Stability against breakup of charges (+2, +1, −1, −1, −1) of masses (3, 3, 1, 1, 1) in a plane

Five point charges move in a continuous plane, with H = Σ pᵢ²/2mᵢ + Σᵢ<ⱼ qᵢqⱼ/rᵢⱼ and ħ = 1. Particles 1 to 5 have charges +2, +1, −1, −1, −1 and masses 3, 3, 1, 1, 1. E is the bottom of the spectrum, at zero total momentum. No exclusion principle is imposed, as if identical particles were bosons or all had different internal states. Labels such as 13 name groups of particles. Is there a bound state, and by how much?

All bounds are rounded outwards (lower ones down, upper ones up), with T and the required −V rounded up. Percentages come from the printed numbers and, except the first trial function's, are rounded down.

By the HVZ theorem the continuum starts at the lowest breakup into two fragments. A trial energy proves binding only against lower bounds on those. A fragment with no attraction counts as 0, and a pair with attraction −g/r and ν = 1/mᵢ + 1/mⱼ has −2g²/ν. Triples are bounded below by a verified local energy (Barta) or by their pairs, and quadruples by a splitting into triples. Upper bounds come from Gaussians or from their own breakups. Rounded outwards:
13, 14, 15: g = 2, ν = 4/3, energy −6
23, 24, 25: g = 1, ν = 4/3, energy −1.5
123, 124, 125: [−6.0107, −6.0000], not shown to be below its pair 13
134, 135, 145: [−8.9317, −8.9021], at least 48% below its pair 13
234, 235, 245: [−1.6876, −1.6706], at least 11% below its pair 23
1234, 1235, 1245: [−9.8039, −9.0498]
1345: [−10.1444, −9.6353]
2345: [−2.2560, −1.6706]

The breakups, up to symmetry, are:
fragments | their charges | energy
134 + 25 | 0, 0 | [−10.4317, −10.4021]
1345 + 2 | −1, +1 | [−10.1444, −9.6353]
1234 + 5 | +1, −1 | [−9.8039, −9.0498]
234 + 15 | −1, +1 | [−7.6876, −7.6706]
123 + 45 | +2, −2 | [−6.0107, −6.0000]
2345 + 1 | −2, +2 | [−2.2560, −1.6706]
345 + 12 | −3, +3 | 0
The lowest is 134 + 25.

A first trial function is exp(−Σ aᵢⱼrᵢⱼ²), with a₁₃ = a₁₄ = a₁₅ = 1.5, a₂₃ = a₂₄ = a₂₅ = 0.24 and the rest zero. Its kinetic energy is Σaν ≈ (3 × 1.5 × 4/3 + 3 × 0.24 × 4/3) ≈ 6.96. Each ⟨1/r⟩ is √(2π/Ω), where Ω is the pair's resistance in a network of conductances aᵢⱼ: Ω₁₂ = 1.611, Ω₁₃ = Ω₁₄ = Ω₁₅ = 0.6054, Ω₂₃ = Ω₂₄ = Ω₂₅ = 1.772, Ω₃₄ = Ω₃₅ = Ω₄₅ = 1.149. The potential energy is 2 × 1.975 − 6 × 3.222 − 3 × 1.883 + 3 × 2.338 ≈ −14.02. The total, about −7.06, is 32% short of −10.4317.

Sums of such Gaussians, symmetrized and with every aᵢⱼ locally optimized as a random search adds terms, under a growing cap on their widths, give in ball arithmetic the upper bounds U. Margins are relative, and rounded down.
Gaussians | U | margin below −10.4317 | below −10.4021 (no proof) | seconds
1 | −9.13 | −12.5% | −12.3% | 0.02
4 | −10.83 | 3.81% | 4.11% | 0.07
12 | −11.44 | 9.66% | 9.97% | 0.5
35 | −11.5488 | 10.7% | 11.0% | 1.5
100 | −11.5684 | 10.8% | 11.2% | 5.4
300 | −11.5709 | 10.9% | 11.2% | 34

U first passes −10.4317 with four Gaussians. The system is bound, by at least 1.13. A separate splitting of H into triples gives E ≥ −14.982, so the binding energy is at most 4.58.

In the last trial state (⟨1/r⟩ is rounded so as to raise the energy, and ⟨r⟩ is uncertified):
pairs | qᵢqⱼ | ⟨1/r⟩ | ⟨r⟩ | ⟨r⟩ of the pair alone
12 | +2 | 1.8953 | 0.727 | –
13, 14, 15 | −2 | 4.3817 | 0.502 | 0.333
23, 24, 25 | −1 | 2.4926 | 0.721 | 0.667
34, 35, 45 | +1 | 2.2788 | 0.730 | –
Its potential energy is thus V ≤ −23.141, and its kinetic energy is found to be T ≤ 7.3685/m₁ + 1.7761/m₂ + 2.8410/m₃ + 2.8410/m₄ + 2.8410/m₅. For other masses the same state, best dilated, gives E ≤ −V²/(4T). That proves binding if it's below each breakup whose fragments don't have opposite charges, since a 1/r tail binds any that do. For a fragment of three or more, lighter particles keep the lower bound, and ones f times as heavy at worst multiply it by f. For example:
change | T | E ≤ | those breakups ≥ | verdict
m₁ × 0.8 | 12.186 | −10.986 | −10.432 (134 + 25) | bound
m₁ × 1.25 | 11.080 | −12.082 | −12.665 (134 + 25) | undecided
m₂ × 0.8 | 11.720 | −11.422 | −10.344 (134 + 25) | bound
m₂ × 1.25 | 11.453 | −11.689 | −10.511 (134 + 25) | bound
m₃ × 0.8 | 12.282 | −10.900 | −10.432 (134 + 25) | bound
m₃ × 1.25 | 11.003 | −12.167 | −12.665 (134 + 25) | undecided
m₃, m₄ and m₅ × 1.25 | 9.8666 | −13.568 | −12.930 (134 + 25) | bound
At the original masses it's enough that −V ≥ 21.975 > √(4 × 11.572 × 10.4317). The repulsions add up to at most 10.63 and can only raise thresholds, so they could all be 10% stronger.